Raising a 2-RDM bound without knowing the answer: one C=N bond and two lone pairs of formamidine with its H4–N1–C–N3 dihedral at 120°

Formamidine (CH₄N₂, SMILES NC=N, with its heavy atoms numbered from the left), turned about its N1–C bond so that the dihedral H4–N1–C–N3 is 120° (from 8°). Bond lengths in Å: C–N3 1.26. We keep 8 electrons in 6 localized RHF/6-31G* orbitals, and freeze the other 16. Filled in the mean field: 1 = σ(C–N3), 2 = sp(N3), 3 = p(N1), 4 = π(C–N3). Empty: 5 = π*(C–N3), 6 = σ*(C–N3).

H = Σ h_pq E_pq + ½ Σ (pq|rs)(E_pq E_rs − δ_qr E_ps), where E_pq = a_p†a_q + b_p†b_q, and a and b annihilate up and down electrons. Our bounds are for this finite model, defined by these rounded integrals, with h_pq = h_qp, (pq|rs) = (qp|rs) = (rs|pq) and all others zero. Repulsion integrals under 8 were replaced by their mean field. All energies are in millihartree.
h11 = −4545, h22 = −3620, h33 = −2558, h44 = −3497, h55 = −3117, h66 = −3032, h12 = −104, h13 = −14, h16 = 284, h23 = −23, h24 = 1, h26 = 124, h34 = −16, h35 = −154, h36 = 94, h45 = 272, h56 = −14
(11|11) = 845, (11|22) = 528, (11|33) = 280, (11|44) = 580, (11|55) = 551, (11|66) = 739, (22|22) = 738, (22|33) = 204, (22|44) = 488, (22|55) = 454, (22|66) = 523, (33|33) = 629, (33|44) = 261, (33|55) = 314, (33|66) = 296, (44|44) = 515, (44|55) = 496, (44|66) = 547, (55|55) = 527, (55|66) = 553, (66|66) = 707
(12|12) = 33, (14|14) = 74, (15|15) = 25, (16|16) = 159, (24|24) = 37, (25|25) = 36, (26|26) = 33, (35|35) = 24, (36|36) = 8, (45|45) = 143, (46|46) = 31, (56|56) = 43
(11|12) = −13, (11|13) = 14, (11|16) = −47, (11|26) = −46, (11|35) = 44, (11|36) = −29, (11|45) = −32, (22|12) = 40, (22|13) = 11, (22|16) = −120, (22|26) = 9, (22|34) = −23, (22|35) = 39, (22|36) = −20, (22|45) = −148, (22|56) = 10, (33|12) = −16, (33|16) = 35, (33|26) = −17, (33|34) = 9, (33|35) = −68, (33|36) = 35, (33|45) = 52, (33|56) = −11, (44|13) = 8, (44|16) = −41, (44|26) = −21, (44|35) = 40, (44|36) = −20, (44|45) = −49, (55|26) = −24, (55|35) = 35, (55|36) = −16, (66|12) = −10, (66|13) = 10, (66|16) = −34, (66|26) = −35, (66|35) = 42, (66|36) = −27, (66|45) = −22
(12|16) = −23, (12|26) = −15, (12|45) = −20, (13|16) = −11, (13|45) = −8, (14|24) = 20, (14|25) = −27, (14|56) = 49, (15|24) = −14, (15|25) = 8, (15|46) = 27, (16|26) = −15, (16|34) = 18, (16|45) = 115, (24|25) = −34, (24|46) = −12, (24|56) = 10, (25|56) = −17, (26|45) = −18, (34|45) = 24, (35|36) = −12

We want a good lower bound on the energy E of the lowest singlet, and will compare with a trial state only at the end. The variational 2-RDM (two-electron reduced density matrix) lower bound, or bootstrap, is a semidefinite program. Its unknowns are the one- and two-body moments (expectation values), and it minimizes ⟨H⟩ under conditions that the true state meets. The moments that it finds, the minimizer, need not be those of any state. They can be taken real, and averaged over spin rotations. We start with the sum rules ⟨N⟩ = 8, ⟨E_pq N⟩ = 8⟨E_pq⟩ and ⟨S²⟩ = 0, and with ⟨O†O⟩ ≥ 0 for every O that removes two electrons (the P condition), adds two (Q) or moves one (G). At each step we try further conditions, going on to larger ones, up to a limit, if none gains much. We shortlist them by their results, and from that list keep the cheapest that gains at least half as much as the best.

For orbital 1, say, α1 = a1†a1, β1 = b1†b1, α1′ = 1 − α1, n1 = E11, m1 = 2 − n1, S1 is its spin, and z1, s1 and d1 project on zero, single and double occupation. Numbers are computed in floating point unless they are called proved. Proved bounds are rounded outwards. Unproved energies and gains can be off by 1 in their last digit, as we round them so that they add up. Working uses the printed numbers, an expectation value given without working uses the unrounded moments, and a 0 may be a small number rounded.

Step 1. P, Q and G give −16691.591. We show a few of the moments, rounded, in units of 10⁻⁵.
moment | meaning | minimizer
n5 | electrons in π*(C–N3) | 6641
m4 | holes in π(C–N3) | 6386
n6 | electrons in σ*(C–N3) | 1582
m4n5 | holes in π(C–N3) times electrons in π*(C–N3) | 11960
m1n6 | holes in σ(C–N3) times electrons in σ*(C–N3) | 2143
n5n6 | electrons in π*(C–N3) times electrons in σ*(C–N3) | 1264
S4·S5 | spin correlation of π(C–N3) and π*(C–N3) | −446
S1·S6 | spin correlation of σ(C–N3) and σ*(C–N3) | −435
S5·S6 | spin correlation of π*(C–N3) and σ*(C–N3) | −384
E54² | a pair from π(C–N3) to π*(C–N3) | −32174
E61E54 | electrons from σ(C–N3) to σ*(C–N3) and from π(C–N3) to π*(C–N3) | −15926
E61² | a pair from σ(C–N3) to σ*(C–N3) | −11155

Erdahl's T1 condition is ⟨O†O + OO†⟩ ≥ 0 for any sum O of products of three annihilators. The three-body terms cancel. T2 is like T1, but for products of a creator followed by two annihilators. The negative eigenvalues of the whole T1 matrix, over spin orbitals, add up to −1160 in those units, with most weight on products of the orbitals 156 (17%), 145 (16%), 456 (15%) and 146 (8%). Those of T2 add up to −10287, led by 5†45 (5%), 5†56 (4%), 5†15 (4%) and 4†15 (4%).

To find the numbered tests, we scan thousands of simple inequalities at the minimizer, and pick a few that it breaks, favouring short ones with a large estimated gain.

(1) X = n6 − m1, the electrons in σ(C–N3) and σ*(C–N3) less 2, takes integer values, so X² ≥ X.
⟨X⟩ = ⟨n6 − m1⟩ = 1582 − 1404 = 178
⟨X²⟩ = ⟨m1 + n6 + 2 z1 + 2 d6 − 2 m1n6⟩ = 1404 + 1582 + 2(326) + 2(386) − 2(2143) = 124
⟨½X(X − 1)⟩ = ½(124) − ½(178) = −27, which is impossible.

(2) The spin of π*(C–N3) can couple to σ(C–N3) only while that holds one electron, and S1·S5 is −¾ in a singlet and ¼ in a triplet. So S1·S5 ≤ ¼ s1.
⟨¼ s1 − S1·S5⟩ = ¼(753) − 260 ≈ −72, which is impossible.

T2′ extends T2 by letting each of its two squares add its own single annihilators, on any of the same orbitals, to O. Braces limit O to some orbitals. Three sets in braces give the orbitals for each of O's three factors. Doublet or quartet limits O to that spin. We can ask that a few orbitals have a positive reduced density matrix, with only the electron numbers and spins that the other orbitals can complete. Its higher moments are new unknowns, shared with any other condition on those orbitals.
A condition's cost is its number of Lagrange multipliers: one for an equation or inequality, and r(r + 1)/2 for each spin block with r rows, which makes 2034 for P, Q and G. Its least eigenvalue is that of its matrix at the current minimizer, in the moments' units, with a row for each distinct product of operators. Its gain is the rise in the bound when we add it and solve again. A density matrix has a row for each allowed state. Higher moments are chosen to make the least eigenvalue as large as possible, even where kept conditions share them.
To search for good orbitals for a type of condition, we estimate the gains of many choices, solve with up to three of the most promising, and list the best. Other candidates may just take the orbitals of a numbered test. In all we solve with 23 conditions, and list 11.
condition | cost | least eigenvalue | gain
(2) alone | 1 | – | 0.034
(1) alone | 1 | – | 0.031
(2) for every choice of orbitals | 30 | – | 0.034
doublet T2 on {4,5}†{1}{2,6} | 36 | −67 | 0.071
T2′ on {4}†{1}{6} | 37 | −31 | 0.022
T1 on {1,2,6} | 37 | −27 | 0.051
T2 on {4,5}†{1}{2,6} | 46 | −67 | 0.081
density matrix of {1,2,6} | 91 | −5.0 | 0.190
T2 on {4,6}†{6}{1,2,5} | 99 | −42 | 0.173
T1 on {1,2,5,6} | 220 | −74 | 0.117
density matrices of {1,2,6}, {1,4,5} and {1,5,6} | 273 | −14 | 0.332
We keep the density matrix of {1,2,6}, and the bound rises to −16691.401.

Step 2. From here on we mostly pick moments that have changed a lot, or that a test below depends on.
moment | meaning | last minimizer | minimizer
d5 | π*(C–N3) doubly occupied | 2927 | 2957
n5 | electrons in π*(C–N3) | 6641 | 6603
m1m2 | holes in σ(C–N3) times holes in sp(N3) | 186 | 38
S5·S6 | spin correlation of π*(C–N3) and σ*(C–N3) | −384 | −324
E64² | a pair from π(C–N3) to σ*(C–N3) | −2337 | −2728

The negative eigenvalues of T1 add up to −1173, led by 456 (22%), 156 (19%), 145 (15%) and 146 (7%). Those of T2 add up to −9224, led by 5†45 (7%), 4†45 (6%), 5†56 (5%) and 5†15 (5%).

(3) The spin of π*(C–N3) can't pair fully with π(C–N3) and σ*(C–N3) at once. They have spin j ≤ 1, and its product with a spin ½ is at least −(j + 1)/2. So S5·(S4 + S6) ≥ −s5.
⟨s5 + S4·S5 + S5·S6⟩ = 688 + (−435) + (−324) = −71, which is impossible.

A triangle inequality says that the probabilities of an occupation pattern on three spin orbitals and of its opposite have a nonnegative sum.
We solve with 15 conditions, and list 8.
condition | cost | least eigenvalue | gain
(3) alone | 1 | – | 0.014
T1 on {1,4,5,6} | 220 | −120 | 0.075
density matrices of {1,2,6}, {1,4,5} and {1,5,6} | 273 | −17 | 0.142
T2 on {4,5}†{4,5}{1,2,6} | 378 | −211 | 0.236
all triangle inequalities | 440 | 4.0 | 0.000
density matrix of {1,4,5,6} | 507 | −14 | 0.717
T2′ on {1,4,5}†{1,4}{5,6} | 606 | −169 | 0.225
doublet T2 on {4,5,6}†{1,6}{1,4,5,6} | 666 | −218 | 0.219
We keep the density matrix of {1,4,5,6}, and the bound rises to −16690.684.

Step 3. The unit is now 10⁻⁴.
moment | meaning | last minimizer | minimizer
d5 | π*(C–N3) doubly occupied | 296 | 273
m4 | holes in π(C–N3) | 635 | 608
m4n5 | holes in π(C–N3) times electrons in π*(C–N3) | 1196 | 1121
E51² | a pair from σ(C–N3) to π*(C–N3) | −55 | −176
E52E64 | electrons from sp(N3) to π*(C–N3) and from π(C–N3) to σ*(C–N3) | −166 | −237

The negative eigenvalues of T1 add up to −19, led by 456 (21%), 256 (16%), 155 (10%) and 156 (9%). Those of T2 add up to −281, led by 4†45 (5%), 5†46 (5%), 5†45 (4%) and 4†15 (3%).

We solve with 24 conditions, and list 12. From a long list like this one we also drop some at random, but never the best of all.
condition | cost | least eigenvalue | gain
T1 on {1,2,3,4} | 220 | 9613 | 0.000
T2 on {4,5}†{4,5}{1,2,6} | 378 | −0.70 | 0.007
density matrix of {1,2,4,5} | 507 | −0.12 | 0.324
T2′ on {1,2,4}†{5,6}{3,5,6} | 711 | −1.7 | 0.036
doublet T2 on {1,2,3,4,5}†{1,4}{5,6} | 820 | −1.2 | 0.011
T1 on {1,2,4,5,6} | 875 | −1.9 | 0.023
density matrices of {1,2,3,4} and {1,2,4,5} | 1014 | −0.12 | 0.330
T2′ on {1,2,3,4,5}†{4,5,6}{4,5,6} | 1773 | −4.1 | 0.200
doublet T2 on {3,4,5,6}†{1,2,6}{1,4,5} | 2346 | −1.8 | 0.039
all of T1 | 2695 | −3.4 | 0.130
quartet T2 on {1,3,4,5,6}†{1,3,4,5,6}{2,3,4,5,6} | 2850 | −2.7 | 0.169
T2 on {1,2,4,5}†{1,4,5}{1,2,4,5,6} | 4236 | −3.1 | 0.098
The last addition has cut the gain of T2 on {4,5}†{4,5}{1,2,6} from 0.236 to 0.007. We keep the density matrix of {1,2,4,5}, and the bound rises to −16690.360.

Step 4. The unit is now 10⁻⁵.
moment | meaning | last minimizer | minimizer
m4 | holes in π(C–N3) | 6078 | 6041
m2m3 | holes in sp(N3) times holes in p(N1) | 57 | 9
S4·S5 | spin correlation of π(C–N3) and π*(C–N3) | −520 | −545
E61E45 | electrons from σ(C–N3) to σ*(C–N3) and from π*(C–N3) to π(C–N3) | 3412 | 3343
E62E45 | electrons from sp(N3) to σ*(C–N3) and from π*(C–N3) to π(C–N3) | −1051 | −955

The negative eigenvalues of T1 add up to −83, led by 456 (29%), 455 (15%), 166 (14%) and 156 (6%). Those of T2 add up to −988, led by 4†45 (6%), 4†46 (5%), 6†56 (4%) and 6†46 (4%).

(4) This tests the amplitude for moving an electron from p(N1) to π(C–N3) with the T2 operators u = b4†a4a5, v = b6†a5a6, w = b2†a2a5 and x = b4†a3a5, writing (u,v) for ⟨u†v + vu†⟩.
(u,u) = ⟨α4β4′α5 + α4′β4α5′⟩ = ⟨α4′ − α4′β4′ − α4′α5 + β4′α5⟩ = 3021 − 2560 − 2956 + 2592 = 97
(v,v) = ⟨α5α6β6′ + α5′α6′β6⟩ = ⟨β6 + α5α6 − α5β6 − α6β6⟩ = 757 + 130 − 349 − 335 = 203
(w,w) = ⟨α2β2′α5 + α2′β2α5′⟩ = ⟨α2′ − α2′β2′ − α2′α5 + β2′α5⟩ = 134 − 97 − 95 + 95 = 37
(x,x) = ⟨α3β4′α5 + α3′β4α5′⟩ = ⟨α3′ − α3′β4′ − α3′α5 + β4′α5⟩ = 61 − 17 − 56 + 2592 = 2580
(u,v) = ⟨a4†b6†b4a6⟩ = −130
(u,w) = ⟨−a2†b4†b2a4⟩ = 0
(u,x) = ⟨−a4†a3 + a4†a3β4′ + a4†a3α5⟩ = −241 + 188 + 238 = 185
(v,w) = ⟨a2†b6†b2a6⟩ = 28
(v,x) = ⟨a6†b4†b6a3⟩ = 5
(w,x) = ⟨−a2†b4†b2a3⟩ = 0
For O = 13u + 9v − 6w − x, (O,O) = 169(97) + 81(203) + 36(37) + 2580 + 234(−130) − 156(0) − 26(185) − 108(28) − 18(5) + 12(0) = −1596, which is impossible.

We solve with 12 conditions, and list 10.
condition | cost | least eigenvalue | gain
(4) with any coefficients | 10 | −5.4 | 0.010
density matrix of {2,4,5,6} | 507 | −0.97 | 0.059
density matrices of {1,2,3,4} and {1,2,4,5} | 1014 | −0.14 | 0.006
all of T1 | 2695 | −15 | 0.039
quartet T2 on {1,2,4,5,6}†{1,3,4,5,6}{2,3,4,5,6} | 2850 | −15 | 0.071
T2 on {1,2,4,5,6}†{2,4,6}{1,4,5,6} | 6085 | −15 | 0.040
T2′ on {1,2,4,6}†{1,3,4,5,6}{1,3,4,5,6} | 7148 | −27 | 0.044
T2′ on {1,2,4,5,6} | 10455 | −27 | 0.084
T2′ on {1,2,4,5,6}†{1,4,5,6}{1,2,3,4,5,6} | 17363 | −43 | 0.168
all of T2 | 27531 | −34 | 0.218
We keep T2′ on {1,2,4,5,6}†{1,4,5,6}{1,2,3,4,5,6}, and the bound rises to −16690.192.

We stop here, as the conditions have grown too costly.

How much is still missing? The bound has risen by 1.399, while the sum of T2's negative eigenvalues, in units of 10⁻⁴, has gone from −1029 to −6. But that sum can't see what T2 itself misses, so a small one doesn't mean a small gap. To know, we need an upper bound.
A configuration lists the number of electrons in each orbital. The upper bound comes from a trial state, here the lowest singlet eigenvector, at −16690.132. Its main configurations, with their weights rounded down, are 222200 96.1%, 222020 2.5%, 122111 0.76%, 022202 0.25%, 222110 0.07%, 202220 0.07%. So the gap was 1.459 and is now 0.060, with 96% of it closed.

These four additions cost 18468. Leaving out each addition in turn would lose 0.001, 0.051, 0.025 and 0.168. For comparison, P, Q and G would leave 0.668 with all of T1 at a cost of 2695, or 0.019 with all of T2′ at a cost of 30201.

For the conditions that we kept, the Lagrange multipliers write H as a constant plus terms with nonnegative expectation values (a sum-of-squares certificate, too long to print). Rounding them and the trial state, checking in exact arithmetic and rounding the result outwards proves −16690.193 ≤ E ≤ −16690.131.
Evaluating the certificate in the trial state shows where the remaining gap is, rounded so as to add up: 0.008 in P, 0.004 in Q, 0.007 in G, 0.007 in the density matrix of {1,4,5,6}, 0.004 in the density matrix of {1,2,4,5} and 0.030 in T2′ on {1,2,4,5,6}†{1,4,5,6}{1,2,3,4,5,6}. The other condition has under 0.001.